Pairing of 13 active electrons in levels of a periodic 4×6 tight-binding lattice: quasi-spin bounds

Above one frozen level, the model keeps six levels at ε = 0, 1, 2, 3, 4, 5 (in model units), with room for 2, 2, 6, 2, 6, 2 time-reversed pairs. Of the 13 electrons, one in level 6 stays unpaired (seniority 1), and its fixed energy 5 is left out. With p_j pairs in level j, and S₊ = Σ S_j₊ creating a pair in any state,
H = 2 p₂ + 4 p₃ + 6 p₄ + 8 p₅ + 10 p₆ − G S₊S₋, G = 0.25.
Bound the lowest energy E in this sector.

Bounds are rounded outwards (lower ones down, upper ones up), and the terms that go into them to the safe side. Gaps come from the printed numbers, unless stated otherwise.

Blocking leaves Ω = 2, 2, 6, 2, 6, 1 places for 6 pairs. The levels are quasi-spins 1, 1, 3, 1, 3, 1/2, with S_j₊S_j₋ = p_j(Ω_j − p_j + 1). The Fermi sea p = (2, 2, 2, 0, 0, 0) gives E ≤ 12 − 0.25·(2·1 + 2·1 + 2·5) = 8.5. The total quasi-spin is ≤ 19/2, so its Casimir gives S₊S₋ ≤ 6·14 = 84 and E ≥ 12 − 0.25·84 = −9. The state φ that attains 84 fills each level to 6/19, and has energy (6/19)·98 − 21 ≤ 9.95.

Schur complement. The state φ draws 6 of 19 places without replacement, so its energy variance is (6·13/18)·[660/19 − (98/19)²] ≤ 35.243. Orthogonal to φ the quasi-spin is ≤ 17/2, so S₊S₋ ≤ 5·13 and H ≥ 12 − 0.25·65 = −4.25. With φ's energy rounded down, the lower root of (9.947 − E)(−4.25 − E) = 35.243 gives E ≥ −6.41.

Pair vibrations (RPA). Close the lowest two levels, with four pairs and energy 4. Let b = S_j₋/√Ω_j above and S_j₊/√Ω_j below. Then b†b is at most the number of excitations and [b, b†] ≤ 1, so Bogoliubov's sum of squares for true bosons, if stable, still bounds H from below. Give the bosons the coupling 0.095, and bound the other 0.155 of G by the Casimir. The modes solve
2/z + 2/(z − 2) + 6/(4 − z) + 2/(6 − z) + 6/(8 − z) + 1/(10 − z) = 1/0.095.
At z = 2.962 the left side is at most 0.6753 + 2.0791 + 5.7804 + 0.6584 + 1.1910 + 0.1421 < 1/0.095, so this chemical potential is stable, and the roots below that are ≤ 0.227 and 2.514. Their shifts from the closed levels give the zero-point energy, and the two extra pairs count at the chemical potential, so E ≥ 4 + 2·2.962 − (0.227 − 0) − (2.514 − 2) − 0.155·84 ≥ −3.84.

Two-level pieces. Write H as a sum of five pieces, each with one step of the spectrum and a share of G, so that E is at least the sum of their minima. With q pairs above level k, a piece is tridiagonal in q, for two quasi-spins that Perron–Frobenius makes maximal.
k | piece | quasi-spins | q | lowest ≥
1 | 2 q − 0.02 S₊S₋ | 1, 17/2 | 4 to 6 | 6.811
2 | 2 q − 0.085 S₊S₋ | 2, 15/2 | 2 to 6 | 0.265
3 | 2 q − 0.0825 S₊S₋ | 5, 9/2 | 0 to 6 | −3.699
4 | 2 q − 0.06 S₊S₋ | 6, 7/2 | 0 to 6 | −3.098
5 | 2 q − 0.0025 S₊S₋ | 9, 1/2 | 0 to 1 | −0.196
Piece 1 has diagonal (6.84, 8.66, 10.56) and off-diagonal −0.02·(√130, 12). Shifted by −6.811, its pivots are 0.0290, 0.0559, 2.7 > 0.
Piece 2 has diagonal (1.28, 2.175, 3.41, 4.985, 6.9) and off-diagonal −0.085·(√156, √288, √330, √240). Shifted by −0.265, its pivots are 1.02, 0.800, 0.543, 0.326, 1.3 > 0.
Piece 5 has diagonal (−0.195, 1.8225) and off-diagonal −0.0025·(√78). Shifted by 0.196, its pivots are 0.00100, 1.5 > 0.
Summing all five, E ≥ 0.08.

Barta. No off-diagonal element of H is positive, so E is at least the least local energy Hψ/ψ of any ψ > 0. With the amplitude Π x_j^p_j on each placement of the 6 pairs, Hψ/ψ = Σ 2ε_j p_j − G[6 + (Σ p_j/x_j)(Σ (Ω_j − p_j) x_j)]. For x = 1, 0.706, 0.3897, 0.2752, 0.2165, 0.1753, the five lowest of the 189 fillings p and the highest are
(2, 2, 2, 0, 0, 0): 12 − 0.25·(6 + 9.966·3.5835) ≥ 1.57
(2, 0, 4, 0, 0, 0): 16 − 0.25·(6 + 12.265·4.2161) ≥ 1.57
(0, 0, 6, 0, 0, 0): 24 − 0.25·(6 + 15.397·5.4367) ≥ 1.57
(0, 0, 0, 2, 3, 1): 46 − 0.25·(6 + 26.829·6.3997) ≥ 1.57
(0, 0, 0, 2, 4, 0): 44 − 0.25·(6 + 25.744·6.3585) ≥ 1.57
(1, 2, 0, 0, 2, 1): 30 − 0.25·(6 + 18.776·4.7546) ≥ 6.18
So E ≥ 1.57.

The projected BCS state (S₁₊ + 0.64 S₂₊ + 0.38 S₃₊ + 0.24 S₄₊ + 0.17 S₅₊ + 0.13 S₆₊)⁶|blocked⟩/6! has a squared norm of about 0.459, the t⁶ coefficient of (1 + t)² (1 + 0.4096 t)² (1 + 0.1444 t)⁶ (1 + 0.0576 t)² (1 + 0.0289 t)⁶ (1 + 0.0169 t). It has ⟨p⟩ ≈ 1.63, 1.27, 2.14, 0.345, 0.555, 0.0557 and, from unrounded values, Σ 2ε_j⟨p_j⟩ ≤ 18.174 and ⟨S₊S₋⟩ ≥ 60.9349, so E ≤ 18.174 − 0.25·60.9349 ≤ 2.941. Barta's least and greatest local energies Hψ/ψ for a converged ψ > 0 (189 components, 30 ms) give 2.922 ≤ E ≤ 2.923, with ⟨p⟩ ≈ 1.64, 1.29, 2.14, 0.338, 0.542, 0.0547. That upper bound is a gain of 5.577 on the sea, of which this projected state misses 0.32%.

The column G = 0.25 gives the gap from each lower bound above to 2.923, as a share of that gain. The other two use their own gains, and retuned, unrounded bounds.
method | G = 0.0625 | G = 0.25 | G = 1 | time
Casimir | 1713% | 214% | 32% | <1 ms
Schur | 1968% | 167% | 7.6% | <1 ms
bosons | 99% | 121% | 23% | 0.2 s
two-level pieces | 442% | 51% | 2.6% | 0.1 s
Barta | 172% | 24% | 1.1% | 40 ms